Seven pairs in 14 evenly spaced levels, with a repulsion that is offset near the Fermi level

A grain has 14 twofold levels at ε₁, …, ε₁₄ = 0, 1, …, 13. With b_i† creating a pair in level i and n_i = b_i†b_i = 0 or 1, H = Σ 2ε_i n_i − Σ G_ij b_i†b_j, where G_ij = 0 if both i and j lie in 5…10, and −0.4 otherwise. Bound the lowest energy E of 14 electrons that are all paired (3,432 states).

Bounds are rounded outwards (lower ones down, upper ones up). Gaps come from the printed numbers.

The best single filling of seven levels gives E ≤ 42 + 1.6 = 43.6. Second-order perturbation theory lowers that by 0.4²/7.6 + 0.4²/8.4 + 0.4²/9.6 + 0.4²/9.6 + … (40 terms) ≈ 0.442, to 43.158, which the bounds below show to be under E. ⟨H⟩ is linear in the positive matrix P_ij = ⟨b_i†b_j⟩ of trace 7, and a single pair's energies are ≥ 0.23, 2.25, 4.25, 6.21, …, so E ≥ 7·0.23 = 1.61. Yang's cap of 7·8/14 = 4 on P's eigenvalues gives E ≥ 4·0.23 + 3·2.25 ≥ 7.67.

Projected BCS gives E ≤ 43.3017 and diagonalization gives E ≤ 43.2206, a gain of 0.3794 on the single filling, and gaps are shares of that. Minimizing ⟨H⟩ under more and more conditions that every state obeys (⪰ 0 marks a Gram matrix) gives lower bounds:
(1) P ⪰ 0, ⟨n_i⟩ ≤ 1 and Σ⟨n_i⟩ = 7 (105 moments, 40 ms): E ≥ 37.3070, gap 1559%. This optimum has |P(5,6)| = 1.00, above √((1 − ⟨n₅⟩)(1 − ⟨n₆⟩)) = √((1 − 1.00)(1 − 1.00)), which (2) forbids.
(2) Holes, ⟨b_i b_j†⟩ ⪰ 0 (105 moments, 50 ms): E ≥ 43.2183, gap 0.61%.
(3) Positive density matrices for all 91 sets of two levels (196 moments, 0.3 s): E ≥ 43.2183, no gain to these digits.
(4) ⟨n_i n_j⟩ ⪰ 0 and Σ_j ⟨n_i n_j⟩ = 7⟨n_i⟩ (196 moments, 0.3 s): E ≥ 43.2183, no gain to these digits.
(5) The 28 matrices ⟨m b_i†b_j + (1 − m) b_j b_i†⟩ ⪰ 0, with m = n_k or 1 − n_k and i, j ≠ k (196 moments, 0.5 s): E ≥ 43.2183, no gain to these digits.
(6) Both halves of (5) separately, with Σ_(k≠i,j) ⟨n_k b_i†b_j⟩ = 6 P_ij for i ≠ j (1,288 moments, 2 s): E ≥ 43.2188, gap 0.47%.
At (5), dropping (2) gives 43.1815, (3) gives 43.2183 and (4) gives 43.2183.

Some of the moments at some of these optima (uncertified), beside the trial states':
optimum | (1) | (2) | (4) | projected BCS | diagonalization
⟨n₁⟩ | 1.00 | 1.00 | 1.00 | 1.00 | 1.00
⟨n₄⟩ | 1.00 | 0.99 | 0.99 | 1.00 | 0.99
⟨n₅⟩ | 1.00 | 1.00 | 1.00 | 1.00 | 1.00
⟨n₆⟩ | 1.00 | 1.00 | 1.00 | 1.00 | 1.00
⟨n₇⟩ | 0.74 | 0.99 | 0.99 | 1.00 | 0.99
⟨n₈⟩ | 0.16 | 0.01 | 0.01 | 0.003 | 0.01
⟨n₉⟩ | 0.07 | 0.005 | 0.005 | 0.002 | 0.005
⟨n₁₀⟩ | 0.04 | 0.003 | 0.003 | 0.002 | 0.003
⟨n₁₁⟩ | 0.00 | 0.01 | 0.01 | 0.003 | 0.01
⟨n₁₄⟩ | 0.00 | 0.002 | 0.002 | 0.002 | 0.002
P(7,1) | −0.80 | −0.0005 | −0.0005 | 0.002 | −0.0004
P(7,6) | 0.86 | 0.01 | 0.01 | 0.002 | 0.01
P(7,8) | 0.34 | 0.05 | 0.05 | −0.02 | 0.05
P(7,9) | 0.22 | 0.02 | 0.02 | −0.02 | 0.02
P(7,14) | 0.00 | −0.03 | −0.03 | −0.02 | −0.03
P's top eigenvalue | 6.44 | 1.02 | 1.02 | 1.03 | 1.02

In all, E is 43.2188 to 43.2206, with the lower bound from step (6), whose own certificate isn't printed. Other sectors are bounded by separate runs of step (6) and of the trial states. A single electron added to level 8 blocks it and brings ε = 7, for an energy of 50.2784 to 50.2794, while 7 pairs have 43.2188 to 43.2206 and 8 have 57.2131 to 57.2149. The first minus the mean of the other two, an odd–even difference, is 0.0606 to 0.0635, so an unpaired electron in this level costs energy.